Contact forces on a line: energy bounds for AABBC with masses 1 : 3 : 2

Particles on a continuous line, at zero total momentum, have H = Σpᵢ²/2mᵢ − Σgᵢⱼ δ(xᵢ − xⱼ), with ħ = 1, masses m_A = 1, m_B = 3 and m_C = 2, and couplings g_AA = 3, g_AB = 1, g_AC = 1, g_BB = 3 and g_BC = 0. Like particles are bosons. Bound the bottom E of the spectrum of AABBC, and test its stability.

Bounds given as decimals are rounded outwards (lower ones down, upper ones up), and decimal values of ε down. Percentages come from the printed numbers.

Pairs. If the kinetic energy is shared out as Σaᵢⱼpᵢⱼ², with pᵢⱼ conjugate to xᵢ − xⱼ, each attractive pair contributes at least −g²/4a. With μ the reduced mass, the naive a = 1/(8μ) drops the pairs' overall motion, and Hall and Post's a = (mᵢ + mⱼ)/(2μΣm) does not. Their optimized version also mixes spectators' momenta into each pᵢⱼ (particles are numbered alphabetically). Percentages are gaps to the best upper bound, relative to its size.
The attractive pairs AA, AB, AC and BB get a = (1/4, 1/6, 3/16, 1/12) and E ≥ −9 + 4 × (−3/2) + 2 × (−4/3) − 27 = −134/3 (192%), or a = (1/5, 4/15, 9/40, 1/5) and E ≥ −45/4 + 4 × (−15/16) + 2 × (−10/9) − 45/4 = −1025/36 (86%). With p₁₂ = (p₁ − p₂)/2, p₁₃ = (p₁ − p₃)/2 − (3/28)p₂ − (5/14)p₄ − (1/7)p₅, p₁₅ = (p₁ − p₅)/2 + (6/29)p₂ + (11/58)(p₃ + p₄) and p₃₄ = (p₃ − p₄)/2, the shares can be a = (0.65189, 0.20375, 0.27745, 0.31668), rounded down, and E ≥ −17.27 (13%).

Orderings. Cut space into the orderings of the particles, and split each contact's g into shares y and y′ for the two orderings that meet there. In one ordering, give the particles numbers u that step up by y from left to right. Completing the squares |∂ᵢΨ + 2mᵢuᵢΨ|², with Σmu shifted to 0, absorbs those shares and leaves the energy ε = −2[Σmu² − (Σmu)²/Σm], so E ≥ min ε. One choice is y = g/2. Another is Barta's, 2mᵢuᵢ = −∂ᵢ ln ψ for ψ = exp(−Σκᵢⱼ|xᵢ − xⱼ|) with κ = μg, and then ε is ψ's local energy. Mirror images are counted together.
Here κ = 3/2 (AA), 3/4 (AB), 2/3 (AC), 9/2 (BB) and 0 (BC).
ordering | ε for y = g/2 | 2mu from ψ | its ε
AABBC | −26 | −11/3, −2/3, −3, 6, 4/3 | −134/9
AABCB | −29/4 | −11/3, −2/3, −3, 4/3, 6 | −134/9
AACBB | −106/5 | −11/3, −2/3, 4/3, −3, 6 | −134/9
ABABC | −6 | −11/3, −9/2, 5/6, 6, 4/3 | −152/9
ABACB | −6 | −11/3, −9/2, 5/6, 4/3, 6 | −152/9
ABBAC | −114/5 | −11/3, −9/2, 9/2, 7/3, 4/3 | −599/36
ABBCA | −74/5 | −11/3, −9/2, 9/2, 0, 11/3 | −727/36
ABCAB | −26/5 | −11/3, −9/2, 0, 13/6, 6 | −166/9
ABCBA | −1 | −11/3, −9/2, 0, 9/2, 11/3 | −727/36
ACABB | −449/20 | −11/3, 0, 2/3, −3, 6 | −130/9
ACBAB | −26/5 | −11/3, 0, −9/2, 13/6, 6 | −166/9
BAABC | −26 | −6, −13/6, 5/6, 6, 4/3 | −545/36
BAACB | −26 | −6, −13/6, 5/6, 4/3, 6 | −545/36
BABAC | −54/5 | −6, −13/6, 9/2, 7/3, 4/3 | −134/9
BACAB | −13 | −6, −13/6, 0, 13/6, 6 | −601/36
BBAAC | −226/5 | −6, 3, −2/3, 7/3, 4/3 | −98/9
Halving is limited by BBAAC, where u = (0, 3/2, 2, 7/2, 4) and E ≥ −2[55 − 18²/10] = −226/5 (196%). Barta's choice is limited by ABBCA, and gives E ≥ −727/36 (32%).

Best shares. Maximizing min ε, with y + y′ ≥ g at each contact, is a convex problem, whose solution is rounded here. The last column compares its multipliers with the orderings' probabilities in the best one-term trial state, each rounded so that they add up to 1.
ordering | y | ε | probability
AABBC | 1.5, −0.123, 1.5, −0.612 | −15.44 | 0.143 / 0.136
AABCB | 1.5, 0.035, 0.789, 0.612 | −15.44 | 0.038 / 0.043
AACBB | 1.5, 0.697, −0.789, 1.5 | −15.44 | 0.084 / 0.079
ABABC | 0.893, 1.123, 0.597, −0.537 | −15.44 | 0.081 / 0.074
ABACB | 1.037, 0.965, 0.164, 0.537 | −15.45 | 0.023 / 0.023
ABBAC | 0.727, 1.5, 0.403, −0.467 | −15.44 | 0.133 / 0.131
ABBCA | 0.692, 1.5, −0.712, 1.467 | −15.45 | 0.104 / 0.075
ABCAB | 0.968, 0.653, 0.836, 0.183 | −15.43 | 0.022 / 0.021
ABCBA | 0.817, 0.712, 0.712, 0.817 | −15.44 | 0.022 / 0.019
ACABB | 1.573, 0.303, −0.417, 1.5 | −15.44 | 0.082 / 0.083
ACBAB | 1.557, −0.653, 1.417, 0.308 | −15.43 | 0.049 / 0.041
BAABC | 0.107, 1.5, 0.403, −0.485 | −15.43 | 0.042 / 0.040
BAACB | −0.037, 1.5, 0.042, 0.485 | −15.45 | 0.013 / 0.013
BABAC | 0.273, 1.436, 0.597, −0.557 | −15.44 | 0.063 / 0.071
BACAB | 0.032, 0.958, 0.958, 0.032 | −15.44 | 0.006 / 0.006
BBAAC | 1.5, −0.436, 1.5, −0.573 | −15.44 | 0.095 / 0.145
So E ≥ −15.45, and with six decimals in y, E ≥ −15.44 (0.98%, 0.1 s).

Upper bounds. The state exp(−Σ c × gap between neighbours) is continuous if each rate c depends only on the two groups that the gap separates, and an ordering then has weight Π1/c, as does its mirror image.
Barta's ψ has c = 11/3 (A|ABBC), 6 (B|AABC), 4/3 (C|AABB), 13/3 (AA|BBC), 49/6 (AB|ABC), 11/3 (AC|ABB), 3 (BB|AAC) and 22/3 (BC|AAB), and the weighted mean of its ε gives E ≤ −14.84. Rates (3.5, 6.4, 2, 4.5, 8.3, 4.3, 4.1, 7.6) give −15.19, and a sum of six such terms gives −15.29 (12 s).

Result. The same method bounds the fragments, whose energies are the break-up thresholds. For the whole cluster, −15.44 ≤ E ≤ −15.29. The thresholds obey E(AABB) ≥ −13.69, E(AAC) + E(BB) ≥ −10.31, E(BBC) + E(AA) ≥ −9.01 and E(ABBC) ≥ −8.78, and the rest are no lower than the last, so AABBC is stable by at least 1.6.